A spin glass with unequal bonds on the checkerboard lattice, repeating every 18 sites

The infinite checkerboard lattice consists of the integer points (x, y) with x + y odd, with metric R² = x² + y². Only symmetries that also keep the grid of points with x and y both even count. Spins σ = ±1 have H = −Σ J σσ′, with bonds on the pairs at R² = 2 and those at 4 with a grid point at their midpoint. The couplings have periods (6,0) and (0,6). A cell's sites are a (1,0), b (3,0), c (5,0), d (0,1), e (2,1), f (4,1), g (1,2), h (3,2), i (5,2), j (0,3), k (2,3), l (4,3), m (1,4), n (3,4), o (5,4), p (0,5), q (2,5), r (4,5). Two letters name a bond, which may cross into the next cell. Unless listed, J = 1.

Sample 1: J = −1 on bc, fl, mn; J = −2 on ab, hi; J = 2 on aq, cr, eg, eh, fi, km, nq, nr; J = −3 on gh, kn, mq; J = 3 on ap, bq, cd, hl, jm.
Sample 2: J = −1 on ae, bc, bf, fh, jp, lr, mq, nr; J = −2 on dg, dj, eg, fl; J = 2 on be, bq, cf, di, eh, hk, no, nq, or; J = −3 on gj, ij, il, km; J = 3 on eq, gi, gk, jo, kn, kq, ln, mp.
Sample 3: J = −1 on bc, bf, dp, fl, gi, gk, hl, il, jo, jp, lr, mn, mo, mq; J = −2 on cd, cr, op, or; J = 2 on ac, dg, di; J = −3 on ap, eg, fi, hk, kn, mp, nr; J = 3 on eq, fh, fr, gj, hi, ij, km, lo, no, nq.
Sample 4: J = −1 on aq, bc, cf, di, eh, fi, fr, gh, kq, lr, nr; J = −2 on hk, jo, mo; J = 2 on ap, eg, eq, gi, gj, lo, mq; J = −3 on dj, hi, mn; J = 3 on ac, ad, ae, be, br, dp, ek, gk, mp.

Bound each sample's ground-state energy per cell, E₀, over all configurations of the infinite lattice.

Per cell, E = −S + 2W, where S is the sum of the strengths |J|, and W is that sum over the broken (positive) terms. A loop with a negative product of J is frustrated: it must break a bond. If such loops are weighted so that those through each term add to at most its strength, their total weight is at most W. Those tried here repeat no letter, and loops must close in the infinite lattice.

Sample 1 has S = 80. Its shortest candidates have 3 terms (abe, abq, bcf, bcr, egh, fhi, fhl, fil, ghk, hil, kmq, knq), and the best weights give W ≥ 9. Breaking ab, bc, eg, fh, gk, il, kq in every cell would pay for these, but gives apmq no break. Allowing up to 4, 5 terms (22, 50 candidates) gives 10, 12.
The certificate puts weight 1 on abq, bcr, egh, fil, fhi, kmq, ehgk, hknl, apjmq, aeqmp, abegd, hijol. So E₀ ≥ −80 + 2·12 = −56.
Setting σ = +1 only on a, d, g, j, k, m, p, and reversing all spins with each step of (6,0), breaks ae, aq, bc, eg, ek, fl, hi, hk, kq, so W = 12 and E₀ = −56. The shortest loops proved 75% of W.

Sample 2 has S = 91. Its shortest candidates have 3 terms (abe, aeq, bcr, bfr, dgi, dgj, egh, egk, fhi, hil, jmp, jop, kmn, lor, mnq, nor), and the best weights give W ≥ 11. Breaking ae, br, dg, ek, gh, hi, jp, lo, mn, nr in every cell would pay for these, but gives apmq no break. Allowing up to 4, 5, 6 terms (35, 65, 215 candidates) gives 12, 12, 14.
The certificate puts weight 2 on dgi; 1 on bfr, egk, hil, jmp, kmn, lor, nor, egkh, adjghe, abqkmp, acdpmq, bcponq. So E₀ ≥ −91 + 2·14 = −63.
Setting σ = +1 only on c, f, i, j, m, r, and reversing all spins with each step of (6,0), breaks ae, br, dg, eg, hi, mn, mp, op, or, so W = 14 and E₀ = −63. The shortest loops proved 79% of W. A ground state can break terms with spare strength only at zero density, and here these are be, cf, cr, dj, eq, fh, fi, fl, gi, gj, gk, hk, ij, il, jo, km, kn, kq, ln, mo, nq.

Sample 3 has S = 95. Its shortest candidates have 3 terms (acd, acp, bfr, cfr, dgi, egh, ehk, fhi, fil, gij, jop, kmq, knq, mop), and the best weights give W ≥ 12. Breaking ad, bf, cf, cp, eh, fi, gi, jo, kq, mo in every cell would pay for these, but gives apmq no break. Allowing up to 4, 5 terms (35, 79 candidates) gives 17, 18.
The certificate puts weight 2 on fhi; 1 on acp, acd, cfr, dgi, egh, knq, mop, apmq, bqnr, bcrf, aegdp, egjmk, fijol, gjpmk, hknol, hilnk. So E₀ ≥ −95 + 2·18 = −59.
Setting σ = −1 only on a, b, e, i, k, m, r, and reversing all spins with each step of (6,0) or (0,6), breaks ad, ap, br, cr, eh, fl, gi, hi, hl, jm, jp, kq, mo, so W = 18 and E₀ = −59. The shortest loops proved 67% of W. Strength is spare on ab, be, cd, di, dj, eq, fh, fr, gj, hk, ij, km, lo, lr, mn, no, nq, nr, op, or.

Sample 4 has S = 88. Its shortest candidates have 3 terms (abq, aeq, bcr, bfr, dgi, dgj, fil, hil, jop, kmn, kmq, knq, lor, mnq, mop, nor), and the best weights give W ≥ 9. Breaking aq, bc, bf, dg, il, km, nq, op, or in every cell would pay for these, but gives cdif no break. Allowing up to 4, 5 terms (34, 72 candidates) gives 11, 13.
The certificate puts weight 2 on adjge; 1 on abq, bfr, bcr, fil, kmq, lor, mnq, mop, dgij, hknl, cdihf. So E₀ ≥ −88 + 2·13 = −62.
Setting σ = −1 only on f, h, l, n, o breaks aq, bc, bf, di, dj, il, kn, kq, nq, op, or, so W = 13 and E₀ = −62. The shortest loops proved 69% of W.

All this took 0.4 s, with the cell's loops already listed.